Critical couplings of the finite-range well 1 − r + r² in two dimensions, from Birman–Schwinger traces

In the continuum in two dimensions, H = −∇² − g v(r) (ħ = 1, mass ½), with v(r) = 1 − r + r² for r < 1 and v = 0 beyond. Bound states with |m| = 1 appear at couplings g₁ < g₂ < …. Bound the first two from the sums Tₙ = Σⱼ gⱼ⁻ⁿ, then repeat for |m| = 2 and for |m| = 3.

Bounds are rounded outwards (lower ones down, upper ones up). Percentages come from the printed numbers.

At zero energy the radial function is r f, with f″ + 3f′/r = −g v f and f(0) = 1. It joins 1/r at r = 1 when the Jost function D(g) = f(1) + f′(1)/2 vanishes. In f = Σ(−g)ⁿfₙ, with f₀ = 1, the step from v fₙ to fₙ₊₁ turns r^p into r^(p+2)/((p + 2)(p + 4)). With D = Σ(−g)ⁿdₙ, so that dₙ₊₁ = ∫₀¹ r v fₙ dr/2:

v f₀ = 1 − r + r²
f₁ = r²/8 − r³/15 + r⁴/24
d₁ = 1/4 − 1/6 + 1/8 = 5/24 ≈ 0.2083333
v f₁ = r²/8 − 23r³/120 + 7r⁴/30 − 13r⁵/120 + r⁶/24
f₂ = r⁴/192 − 23r⁵/4200 + 7r⁶/1440 − 13r⁷/7560 + r⁸/1920
d₂ = 1/64 − 23/1200 + 7/360 − 13/1680 + 1/384 = 2171/201600 ≈ 0.01076885
v f₂ = r⁴/192 − 359r⁵/33600 + 1567r⁶/100800 − 1823r⁷/151200 + 859r⁸/120960 − 271r⁹/120960 + r¹⁰/1920
f₃ = r⁶/9216 − 359r⁷/2116800 + 1567r⁸/8064000 − 1823r⁹/14968800 + 859r¹⁰/14515200 − 271r¹¹/17297280 + r¹²/322560
d₃ = 207521/838252800 ≈ 0.0002475637
d₄ ≈ 3.204529×10⁻⁶, d₅ ≈ 2.656839×10⁻⁸

Decimals are shown rounded, and later steps use unrounded values. D is the determinant Π(1 − g/gⱼ) of a positive kernel, so T₁ = d₁, T₂ = d₁T₁ − 2d₂, and so on by Newton's identities:

T₂ = 25/576 − 2171/100800 = 551/25200 ≈ 0.02186508
T₃ = 551/120960 − 2171/967680 + 207521/279417600 ≈ 0.003054406
T₄ ≈ 0.00063633455 − 0.00023546174 + 0.00005157578 − 0.00001281812 ≈ 0.0004396305
T₅ ≈ 0.00006357548

Positivity means Tₙ^(−1/n) < g₁ < Tₙ₋₁/Tₙ. By Bonferroni's inequalities, the first zero of D cut off at order n is a lower bound for odd n and an upper one for even n. A validated node count gives 6.908147 < g₁ < 6.908148, and brackets give each printed bound's relative error, from the middle of that interval.

n | Tₙ^(−1/n) | Tₙ₋₁/Tₙ | zero at order n
1 | 4.80 (31%) | none | 4.80 (31%)
2 | 6.76 (2.1%) | 9.53 (38%) | 8.84 (28%)
3 | 6.892 (0.23%) | 7.16 (3.6%) | 6.835 (1.1%)
4 | 6.9060 (0.031%) | 6.948 (0.58%) | 6.9126 (0.064%)
5 | 6.90783 (0.0046%) | 6.9151 (0.10%) | 6.90796 (0.0027%)

Four traces also define a 2×2 Ritz problem, (T₁ − gT₂)(T₃ − gT₄) = (T₂ − gT₃)², or g² − 87.60010g + 558.8812 = 0. Its roots G₁ ≈ 6.9278 and G₂ ≈ 80.672 give g₁ ≤ 6.928, 2.0 times closer than T₃/T₄, and g₂ ≤ 80.7. Taking G₂⁻⁴ ≈ 2.36×10⁻⁸ out of T₄ raises that trace's bound from 6.906023 to g₁ ≥ 6.906116, which removes 4.4% of its error. Taking G₁⁻² ≈ 0.020836 out of T₂ gives g₂ ≥ 31.1, which is 16% below the node count's g₂ ≈ 37.167.

For |m| = 2, the divisor is (p + 2)(p + 6) and D = f(1) + f′(1)/4:
v f₀ = 1 − r + r²
f₁ = r²/12 − r³/21 + r⁴/32
d₁ = 1/8 − 1/12 + 1/16 = 5/48 ≈ 0.1041667
v f₁ = r²/12 − 11r³/84 + 109r⁴/672 − 53r⁵/672 + r⁶/32
f₂ = r⁴/384 − 11r⁵/3780 + 109r⁶/40320 − 53r⁷/51744 + r⁸/3072
d₂ = 1/192 − 11/1680 + 109/16128 − 53/18816 + 1/1024 = 8081/2257920 ≈ 0.003578958
d₃ ≈ 0.00006142349, d₄ ≈ 6.330054×10⁻⁷
T₂ = 25/2304 − 8081/1128960 = 4169/1128960 ≈ 0.003692779
T₃ = 4169/10838016 − 8081/21676032 + 5178263/28101427200 ≈ 0.0001961269
T₄ ≈ 0.00002042988 − 0.00001321630 + 6.398280×10⁻⁶ − 2.532022×10⁻⁶ ≈ 0.00001107984
Then g² − 175.4929g + 2773.152 = 0, so 17.333 ≤ g₁ ≤ 17.56 and, from T₂, 47.1 ≤ g₂ ≤ 158.0.

For |m| = 3, the divisor is (p + 2)(p + 8) and D = f(1) + f′(1)/6:
v f₀ = 1 − r + r²
f₁ = r²/16 − r³/27 + r⁴/40
d₁ = 1/12 − 1/18 + 1/24 = 5/72 ≈ 0.06944444
v f₁ = r²/16 − 43r³/432 + 269r⁴/2160 − 67r⁵/1080 + r⁶/40
f₂ = r⁴/640 − 43r⁵/23760 + 269r⁶/155520 − 67r⁷/98280 + r⁸/4480
d₂ = 1/384 − 43/12960 + 269/77760 − 67/45360 + 1/1920 = 487/272160 ≈ 0.001789389
d₃ ≈ 0.00002453080, d₄ ≈ 2.101715×10⁻⁷
T₂ = 25/5184 − 487/136080 = 677/544320 ≈ 0.001243754
T₃ = 677/7838208 − 487/3919104 + 4124353/56043187200 = 285829/8006169600 ≈ 0.00003570109
T₄ ≈ 2.479243×10⁻⁶ − 2.225559×10⁻⁶ + 1.703528×10⁻⁶ − 8.406862×10⁻⁷ ≈ 1.116526×10⁻⁶
Then g² − 290.3490g + 8170.009 = 0, so 30.76 ≤ g₁ ≤ 31.58 and, from T₂, 64.4 ≤ g₂ ≤ 259.

In these two cases node counts give g₁ ≈ 17.363 and 30.892, and g₂ ≈ 60.739 and 87.651, so g₂/g₁ goes from 5.38 to 3.50 and 2.84. Bargmann's 1/T₁ now falls short of g₁ by 45% and 53%, and T₂^(−1/2) by 5.2% and 8.2%. These intervals don't order the second |m| = 1 level and the first |m| = 3 level, which the node count puts at g ≈ 37.167 and 30.892.